A bound from hypervirial identities for a linear-plus-quadratic potential in two dimensions

(a) A particle in two dimensions has H = −∇² + V with V = r²/4 + r/4 (ħ²/2m = 1). E₀ is its lowest energy. Bound E₀ from below using only the relations between the moments of an eigenstate.
(b) E₀ is its lowest energy with angular momentum ℓ = 1. The rest is as in (a).
(c) E₀ is its lowest energy with angular momentum ℓ = 2. The rest is as in (a).

Bounds are rounded outwards (lower ones down, upper ones up). Gaps and percentages come from the rounded numbers as printed.

(a) The ground state has no node, so work among radial states. Here ∇²ψ = ψ″ + ψ′/r, with weight r.

In an eigenstate the commutator of H with rⁿ⁺¹ d/dr averages to zero. Eliminating ψ′² by the equation of motion leaves E⟨rⁿ⟩ = ⟨rⁿV + rⁿ⁺¹V′/(2n + 2)⟩ − (n³/(4(n + 1)))⟨rⁿ⁻²⟩. A combination of these reads E⟨w⟩ = ⟨wU⟩, and if its weight w(r) is positive then E ≥ inf U.

Here
  n = 0: E = ⟨r²/2 + 3r/8⟩
  n = 1: E⟨r⟩ = ⟨3r³/8 + 5r²/16 − 1/(8r)⟩
  n = 2: E⟨r²⟩ = ⟨r⁴/3 + 7r³/24 − 2/3⟩
The weight w = r² − 4r + 5 = (r − 2)² + 1 gives wU = r⁴/3 − 29r³/24 + 5r²/4 + 15r/8 − 2/3 + 1/(2r), and
  r(r² − 4r + 5)(U − 1/3) = r⁵/3 − 29r⁴/24 + 11r³/12 + 77r²/24 − 7r/3 + 1/2 = (49/18)(r − 3/7)² + r²(r − 2)²(r/3 + 35/288) + r⁴/288 + 5r³/72 ≥ 0
so E₀ ≥ 1/3 > 0.3333.

Add
  n = 3: E⟨r³⟩ = ⟨5r⁵/16 + 9r⁴/32 − 27r/16⟩
The weight w = r³ − 2r² − r + 3 = r(r − 3/2)² + (r − 13/8)² + 23/64 gives wU = 5r⁵/16 − 37r⁴/96 − 23r³/24 + 19r²/16 − 9r/16 + 4/3 + 1/(8r), and
  r(r³ − 2r² − r + 3)(U − 5/8) = 5r⁶/16 − 37r⁵/96 − 19r⁴/12 + 39r³/16 + r²/16 − 13r/24 + 1/8 = (r − 1/3)²[r(r − 5/3)²(5r/16 + 83/96) + (5/18)(r − 2)² + r/108 + 7/648] + 481r/7776 + 1/2916 ≥ 0
so E₀ ≥ 5/8 = 0.625.

Upper bound. The mean energy of any trial state is at least E₀. The state ψ = e^(−a²r²/2) has ⟨rⁿ⁺²⟩/⟨rⁿ⟩ = (n + 2)/(2a²) and ⟨r⟩ = √π/(2a), and kinetic energy a². So ⟨H⟩ = a² + 1/(4a²) + √π/(8a), which has a minimum near a = 0.760, and a = 3/4 gives E₀ ≤ 9/16 + 4/9 + √π/6 = 145/144 + √π/6 < 1.3024.

So 0.6250 ≤ E₀ ≤ 1.3024, a gap of 52% of the zero-point energy. Numerically (uncertified) E₀ ≈ 1.30158. On the same scale the lower bounds 0.3333 and 0.6250 miss it by 74% and 52%, and the upper by 0.063%.

(b) Writing ψ = re^(iθ)f(r) makes f a radial function in 4 dimensions, with ∇²f = f″ + 3f′/r and weight r³.

Eliminating f′² by the equation of motion leaves E⟨rⁿ⟩ = ⟨rⁿV + rⁿ⁺¹V′/(2n + 2)⟩ − (n(n − 2)(n + 2)/(4(n + 1)))⟨rⁿ⁻²⟩.

Here
  n = 1: E⟨r⟩ = ⟨3r³/8 + 5r²/16 + 3/(8r)⟩
The weight w = r gives wU = 3r³/8 + 5r²/16 + 3/(8r), and
  r²(U − 29/32) = 3r⁴/8 + 5r³/16 − 29r²/32 + 3/8 = (r − 1)²(3r²/8 + 17r/16 + 7/32) + (5/8)(r − 1/2)² ≥ 0
so E₀ ≥ 29/32 > 0.9062.

Add
  n = 2: E⟨r²⟩ = ⟨r⁴/3 + 7r³/24⟩
  n = 3: E⟨r³⟩ = ⟨5r⁵/16 + 9r⁴/32 − 15r/16⟩
The weight w = r³ − 9r²/2 + 11r/2 = r(r − 9/4)² + 7r/16 gives wU = 5r⁵/16 − 39r⁴/32 + 3r³/4 + 55r²/32 − 15r/16 + 33/(16r), and
  r²(2r² − 9r + 11)(U − 5/4) = 5r⁶/8 − 39r⁵/16 − r⁴ + 235r³/16 − 125r²/8 + 33/8 = (r − 1)²[(r − 5/2)²(5r²/8 + 31r/16 + 157/256) + (299/256)(r − 1/2)²] + 3r/8 ≥ 0
so E₀ ≥ 5/4 = 1.25.

Upper bound. The state f = e^(−a²r²/2) has ⟨rⁿ⁺²⟩/⟨rⁿ⟩ = (n + 4)/(2a²) and ⟨r⟩ = 3√π/(4a), and kinetic energy 2a². So ⟨H⟩ = 2a² + 1/(2a²) + 3√π/(16a), which has a minimum near a = 0.747, and a = 3/4 gives E₀ ≤ 9/8 + 8/9 + √π/4 = 145/72 + √π/4 < 2.4571.

So 1.2500 ≤ E₀ ≤ 2.4571, a gap of 49% of the height above the bottom of the well. Numerically (uncertified) E₀ ≈ 2.45668. On the same scale the lower bounds 0.9062 and 1.2500 miss it by 63% and 49%, and the upper by 0.017%.

(c) Writing ψ = r²e^(2iθ)f(r) makes f a radial function in 6 dimensions, with ∇²f = f″ + 5f′/r and weight r⁵.

Eliminating f′² by the equation of motion leaves E⟨rⁿ⟩ = ⟨rⁿV + rⁿ⁺¹V′/(2n + 2)⟩ − (n(n − 4)(n + 4)/(4(n + 1)))⟨rⁿ⁻²⟩.

Here
  n = 1: E⟨r⟩ = ⟨3r³/8 + 5r²/16 + 15/(8r)⟩
The weight w = r gives wU = 3r³/8 + 5r²/16 + 15/(8r), and
  r²(U − 17/8) = 3r⁴/8 + 5r³/16 − 17r²/8 + 15/8 = (r − 7/5)²(3r²/8 + 109r/80 + 191/200) + 7r/2000 + 2/625 ≥ 0
so E₀ ≥ 17/8 = 2.125.

Upper bound. The state f = e^(−a²r²/2) has ⟨rⁿ⁺²⟩/⟨rⁿ⟩ = (n + 6)/(2a²) and ⟨r⟩ = 15√π/(16a), and kinetic energy 3a². So ⟨H⟩ = 3a² + 3/(4a²) + 15√π/(64a), which has a minimum near a = 0.741, and a = 3/4 gives E₀ ≤ 27/16 + 4/3 + 5√π/16 = 145/48 + 5√π/16 < 3.5748.

So 2.1250 ≤ E₀ ≤ 3.5748, a gap of 41% of the height above the bottom of the well. Numerically (uncertified) E₀ ≈ 3.57357. On the same scale the lower bound misses it by 41%, and the upper by 0.034%.